20 free fermions in a nonomino

· A B ·
C D E F
G H · ·
I · · ·

A to I are unit squares. Spinless fermions fill the lowest 20 levels λₙ of the continuum −∇² in their union, which has hard walls. Bound each level and the total energy. Which level is sin πx sin πy?

Bounds are rounded outwards (lower ones down, upper ones up). Gaps and percentages come from the printed bounds.

With area 9, the Li–Yau bound on the sum is 2π×20²/9 ≥ 279.2. Cutting the region into rectangles, and freeing each side that isn't entirely wall, lowers every level. A rectangle's levels are π² times the sum of (half-waves/length)² along x and y:

piece | size | hard on | levels/π²
AB | 2×1 | left, right, top | (1/2)² + (1/2)² = 1/2; 1 + (1/2)² = 5/4; (1/2)² + (3/2)² = 5/2; (3/2)² + (1/2)² = 5/2; too high: 1 + (3/2)² = 13/4
CGI | 1×3 | left, bottom, top | (1/2)² + (1/3)² = 13/36; (1/2)² + (2/3)² = 25/36; (1/2)² + 1 = 5/4; (1/2)² + (4/3)² = 73/36; (3/2)² + (1/3)² = 85/36; (3/2)² + (2/3)² = 97/36; too high: (1/2)² + (5/3)² = 109/36
DH | 1×2 | bottom | 0 + (1/4)² = 1/16; 0 + (3/4)² = 9/16; 1 + (1/4)² = 17/16; 0 + (5/4)² = 25/16; 1 + (3/4)² = 25/16; 1 + (5/4)² = 41/16; too high: 0 + (7/4)² = 49/16
EF | 2×1 | right, bottom | (1/4)² + (1/2)² = 5/16; (3/4)² + (1/2)² = 13/16; (5/4)² + (1/2)² = 29/16; (1/4)² + (3/2)² = 37/16; too high: (3/4)² + (3/2)² = 45/16

Hard partitions raise every level:

piece | size | levels/π²
AB, EF | 2×1 | (1/2)² + 1 = 5/4; 1 + 1 = 2; (3/2)² + 1 = 13/4; (1/2)² + 2² = 17/4; too high: 1 + 2² = 5
CDGH | 2×2 | (1/2)² + (1/2)² = 1/2; (1/2)² + 1 = 5/4; 1 + (1/2)² = 5/4; 1 + 1 = 2; (1/2)² + (3/2)² = 5/2; (3/2)² + (1/2)² = 5/2; 1 + (3/2)² = 13/4; (3/2)² + 1 = 13/4; (1/2)² + 2² = 17/4; 2² + (1/2)² = 17/4; (3/2)² + (3/2)² = 9/2; too high: 1 + 2² = 5
I | 1×1 | 1 + 1 = 2; too high: 1 + 2² = 5

Crouzeix–Raviart levels μₙ on triangles of diameter at most h give 1/λₙ ≤ 1/μₙ + (0.1893h)² (Liu). This proves λ₂₂ ≥ 41, which lets the Lehmann–Goerisch method turn 21 piecewise polynomial Ritz functions into lower bounds. Level by level, there are four lower bounds and two upper ones:

n | ≥ cut | ≥ enclosing 4×4 box | ≥ Liu | ≥ Lehmann | ≤ Ritz | ≤ partitioned
1 | 0.61 | 1.23 | 3.55 | 3.5836 | 3.5837 | 4.94
2 | 3.08 | 3.08 | 5.38 | 5.4092 | 5.4093 | 12.34
3 | 3.56 | 3.08 | 9.35 | 9.4459 | 9.4460 | 12.34
4 | 4.93 | 4.93 | 10.43 | 10.5141 | 10.5142 | 12.34
5 | 5.55 | 6.16 | 11.79 | 11.8857 | 11.8859 | 12.34
6 | 6.85 | 6.16 | 13.08 | 13.1661 | 13.1662 | 19.74
7 | 8.01 | 8.01 | 14.83 | 14.9298 | 14.9300 | 19.74
8 | 10.48 | 8.01 | 16.40 | 16.5113 | 16.5114 | 19.74
9 | 12.33 | 10.48 | 19.60 | 19.7392 | 19.7393 | 19.74
10 | 12.33 | 10.48 | 20.81 | 21.1107 | 21.1109 | 24.68
11 | 15.42 | 11.10 | 21.90 | 22.1155 | 22.1157 | 24.68
12 | 15.42 | 12.33 | 23.51 | 23.7878 | 23.7880 | 32.08
13 | 17.88 | 12.33 | 25.44 | 25.7690 | 25.7692 | 32.08
14 | 20.01 | 15.42 | 27.23 | 27.5423 | 27.5426 | 32.08
15 | 22.82 | 15.42 | 28.62 | 28.9500 | 28.9505 | 32.08
16 | 23.30 | 16.03 | 30.68 | 31.1296 | 31.1304 | 41.95
17 | 24.67 | 16.03 | 32.56 | 32.9945 | 32.9957 | 41.95
18 | 24.67 | 17.88 | 34.71 | 35.2700 | 35.2722 | 41.95
19 | 25.29 | 17.88 | 36.60 | 37.1692 | 37.1736 | 41.95
20 | 26.59 | 19.73 | 38.22 | 39.0299 | 39.0392 | 44.42

Below, bracketing sums the cut and partitioned columns, and the finer Liu row and the last row sum theirs. The other rows are separate runs. Rows with a polynomial degree use Lehmann–Goerisch and Ritz, on meshes that are plain or graded towards the re-entrant corners. Liu's totals are compared with the last upper bound.

method | size | total ≥ | total ≤ | gap/upper | time
bracketing | 4 and 4 pieces | 283 | 524 | 46% | –
Liu, h = 0.35 | 400 edges | 363.3 | – | 16% | 60 ms
Liu, h = 0.088 | 6784 edges | 424.6 | – | 1.3% | 0.8 s
degree 2 | 113 functions | no bound, as Ritz value 21 is 43.63 | 457.7 | – | 7 ms
degree 3 | 277 functions | 404 | 433 | 6.7% | 20 ms
degree 3, graded | 685 functions | 416 | 432 | 3.7% | 50 ms
degree 5, graded | 3141 functions | 430.053 | 430.074 | 0.0049% | 0.4 s

The function sin πx sin πy vanishes on every grid line, so 2π² = 19.739… is an exact level. Only the enclosure of λ₉ contains it, so it is that level, and simple. It has 9 nodal domains, which is all that Courant's theorem allows.